Weighted clusters for a Kitaev–Heisenberg–Γ-type model on the hyperhoneycomb lattice, K = (1, 1, 1, 1), J = 0.5, Γ = 0.2

Spins 1/2 with Pauli matrices σ = (X, Y, Z) sit on the infinite hyperhoneycomb lattice (the three-coordinated net (10,3)-b). Its 3D cell has twelve sites (A1 to A4, B1 to B4, C1 to C4), and C4(0,0,1) is C4 shifted by (0,0,1) cells. Each cell's 18 bonds form four symmetry classes:
class 1, K₁ = 1: x-bonds A1–B1, A2–B2, A3–B3, A4–B4 (making dimers)
class 2, K₂ = 1: x-bonds C1–C4(0,0,1), C2–C3 (making dimers)
class 3, K₃ = 1: y-bonds A1–A2, A3–A4; z-bonds A1–A2(0,1,0), A3–A4(1,0,0) (making chains)
class 4, K₄ = 1: y-bonds B1–C1, B2–C2(1,0,0), B3–C3, B4–C4(0,1,0); z-bonds B1–C1(1,0,0), B2–C2, B3–C3(0,1,0), B4–C4 (making chains)
H = Σ K σᵞᵢσᵞⱼ + J Σ σᵢ·σⱼ + Γ Σ (σᵅᵢσᵝⱼ + σᵝᵢσᵅⱼ) counts each bond once, with J = 0.5 and Γ = 0.2. Here γ is the bond's own axis, and α and β are the other two. Bound the ground-state energy per site, e.

Bounds are rounded outwards (lower ones down, upper ones up). Unless stated otherwise, gaps and percentages come from the printed numbers.

Let k₁, k₂, k₃, k₄ be the means of ⟨σᵞσᵞ⟩ over each class, c₁, c₂, c₃, c₄ those of ⟨σ·σ⟩ over each class and g₁, g₂, g₃, g₄ those of ⟨σᵅσᵝ + σᵝσᵅ⟩ over each class. Then e = (1/3)k₁ + (1/6)k₂ + (1/3)k₃ + (2/3)k₄ + (1/6)c₁ + (1/12)c₂ + (1/6)c₃ + (1/3)c₄ + (1/15)g₁ + (1/30)g₂ + (1/15)g₃ + (2/15)g₄. A symmetry that permutes the bonds' axes permutes X, Y and Z with them, by a rotation that includes time reversal if the permutation is odd. One bond is diagonal in Bell states, with levels −2.5, −0.5, 1.1, 1.9. Term by term, e ≥ −(3/2) × 2.5 = −3.7500.

Any state bounds e from above. These repeat a unit along the given cell vectors, perhaps with commuting or disjoint gates on top, so that interval arithmetic can evaluate them on the infinite lattice.
optimized unit | repeated by | e ≤
twelve unentangled spins | (1,0,0) (0,1,0) (0,0,1) | −1.45 + 10⁻⁶
twelve spins with 18 commuting gates exp(−iθSᶻSᶻ), one a bond, in local axes | (1,0,0) (0,1,0) (0,0,1) | −1.8291
two 12-site clusters | (1,1,0) (1,−1,0) (0,0,1) | −1.7441
two 12-site clusters joined by five 4-site and one 3-site gate | (1,1,0) (1,0,−1) (1,−1,0) | −1.8673

For Anderson's cluster bound, spread one cell's total couplings, 4 for k₁, 2 for k₂, 4 for k₃, 8 for k₄, 2 for c₁, 1 for c₂, 2 for c₃, 4 for c₄, 0.8 for g₁, 0.4 for g₂, 0.8 for g₃ and 1.6 for g₄, over the matching terms in a cluster, to make an operator W. Averaged over its symmetry copies, ⟨W⟩ = 12e in the ground state, so e ≥ λ/12 for its lowest eigenvalue λ. The weights can be tuned, and other terms added with weights that cancel over equivalent places, since neither changes that average. These are three of 14 clusters tried with tuned weights, each the best trade-off of bound and simplicity in its size range, except II, picked as a weaker contrast:
I, A1 with its three neighbours and four further sites: A1, B1, A2, A2(0,1,0), C1, C1(1,0,0), C4(0,0,1), C4(1,0,1)
II, C1 with its three neighbours and four further sites: C1, C4(0,0,1), B1, B1(−1,0,0), A1, A1(−1,0,0), A2, A2(−1,1,0)
III, B1 with its three neighbours and six further sites: B1, A1, C1, C1(1,0,0), A2, A2(0,1,0), C4(0,0,1), C4(1,0,1), B1(1,0,0), B1(−1,0,0)

The table has certified lower bounds on e, with the number of free weights in brackets. The gap is from a row's best bound to the best trial state's energy, relative to that energy's magnitude, 1.8673.
cluster | sites | bonds by class | equal weights | tuned weights | added pair terms | gap | seconds
I | 8 | 1+2+2+2 | −2.0884 | none free | −2.0848 (8) | 12% | 0.3
II | 8 | 2+1+2+2 | −2.2493 | none free | −2.2433 (11) | 20% | 0.4
III | 10 | 1+2+2+4 | −2.0977 | −2.0056 (3) | −1.9782 (31) | 5.9% | 10
On III, tuned weights close 40% of the gap from −2.0977 and added pair terms 12%.

Number the sites of III from 1 to 10. Each row's terms share its weight evenly.
for | terms | equal weight | mean in a ground state of that W | tuned weight
k₁ | 1–2 | 4 | −0.665 | 4
k₂ | 3–7, 4–8 | 2 | −0.411 | 2
k₃ | 2–5, 2–6 | 4 | −0.492 | 4
k₄ | 1–3, 1–4 | 4 | −0.363 | 6.5
k₄ | 3–10, 4–9 | 4 | −0.790 | 1.5
c₁ | 1–2 | 2 | −1.961 | 2
c₂ | 3–7, 4–8 | 1 | −1.146 | 1
c₃ | 2–5, 2–6 | 2 | −1.381 | 2
c₄ | 1–3, 1–4 | 2 | −1.003 | 2.9
c₄ | 3–10, 4–9 | 2 | −2.329 | 1.1
g₁ | 1–2 | 0.8 | −0.132 | 0.8
g₂ | 3–7, 4–8 | 0.4 | −0.237 | 0.4
g₃ | 2–5, 2–6 | 0.8 | −0.224 | 0.8
g₄ | 1–3, 1–4 | 0.8 | −0.180 | 1.8
g₄ | 3–10, 4–9 | 0.8 | −0.108 | −0.2
Equal weights let c₄ be −2.329 on 3–10 but −1.003 on the equivalent 1–3. Tuning gives these two terms the weights 0.55 and 1.5, and both means become −1.505 in a mixture of the tuned W's lowest states. With these rounded weights, interval Cholesky factorization proves W ≥ −24.0669, so e ≥ −2.0056.

That optimum still tells apart operators that the lattice makes equivalent. Added terms equalize the sets (a), (b) and (c) in turn, each the best of up to four tried, using three of the 28 further free weights.
set | added terms | mean just before its turn | weight
(a) | Y₁X₃, Z₁X₄ | −0.073 | 0.6
(a) | X₃Z₁₀, X₄Y₉ | −0.199 | −0.6
(b) | Y₁Z₃, Z₁Y₄ | −0.093 | 0.5
(b) | Y₃Z₁₀, Z₄Y₉ | −0.215 | −0.5
(c) | Y₁Z₈, Z₁Y₇ | 0.141 | −0.3
(c) | Y₈Z₉, Z₇Y₁₀ | 0.301 | 0.3
The 15 earlier weights are now 4, 2, 4, 6.3, 1.7, 2, 1, 2, 3.2, 0.8, 0.8, 0.4, 0.8, 2.3, −0.7. With this rounding, W ≥ −23.9690, so e ≥ −1.9975, a gain of 0.0081. With unrounded weights, the three steps bring 46%, 31% and 23% of the gain. The table's −1.9782 comes from a separate certificate, with all 31 free weights tuned to seven decimals.

The best lower bound is the table's entry for III with added pair terms, whose certificate isn't printed. So −1.9782 ≤ e ≤ −1.8673, which is 0.4173 to 0.5282 below the unentangled state's −1.45.
uncertified mean | optimum of cluster III | best trial state | difference × coefficient in e
k₁ | −0.5124 | −0.4764 | 0.0120
k₂ | −0.5309 | −0.4742 | 0.0095
k₃ | −0.5570 | −0.4825 | 0.0248
k₄ | −0.5140 | −0.4789 | 0.0234
c₁ | −1.4707 | −1.4093 | 0.0102
c₂ | −1.4904 | −1.4133 | 0.0064
c₃ | −1.6336 | −1.4193 | 0.0357
c₄ | −1.4823 | −1.4141 | 0.0227
g₁ | −0.1635 | −0.2983 | −0.0090
g₂ | −0.2534 | −0.2955 | −0.0014
g₃ | −0.1955 | −0.2960 | −0.0067
g₄ | −0.1684 | −0.2953 | −0.0169
The last column adds up to 0.1107, which differs from cluster III's gap of 0.1109 owing to rounding.

Reusing cluster I, without added terms, at other values of Γ gives these bounds, beside some of its uncertified means:
Γ | e ≥ | g₁ | g₂ | g₃ | g₄
−0.4 | −2.1299 | 0.18 | 0.17 | 0.19 | 0.13
−0.2 | −2.0895 | 0.12 | 0.13 | 0.15 | 0.08
0 | −2.0656 | −0.06 | −0.11 | 0.00 | 0.00
0.4 | −2.1398 | −0.25 | −0.25 | −0.22 | −0.19
0.6 | −2.2190 | −0.32 | −0.32 | −0.34 | −0.28
1 | −2.4473 | −0.46 | −0.49 | −0.47 | −0.42
Used as a trial state at another Γ, the original ground state has energy e + ((1/3)g₁ + (1/6)g₂ + (1/3)g₃ + (2/3)g₄)(Γ − 0.2), which can't be below that row's bound. Since e ≤ −1.8673, Γ = 1 gives (1/3)g₁ + (1/6)g₂ + (1/3)g₃ + (2/3)g₄ ≥ (−2.4473 + 1.8673)/0.8 ≥ −0.725 and Γ = −0.4 gives (1/3)g₁ + (1/6)g₂ + (1/3)g₃ + (2/3)g₄ ≤ (−2.1299 + 1.8673)/(−0.6) ≤ 0.438.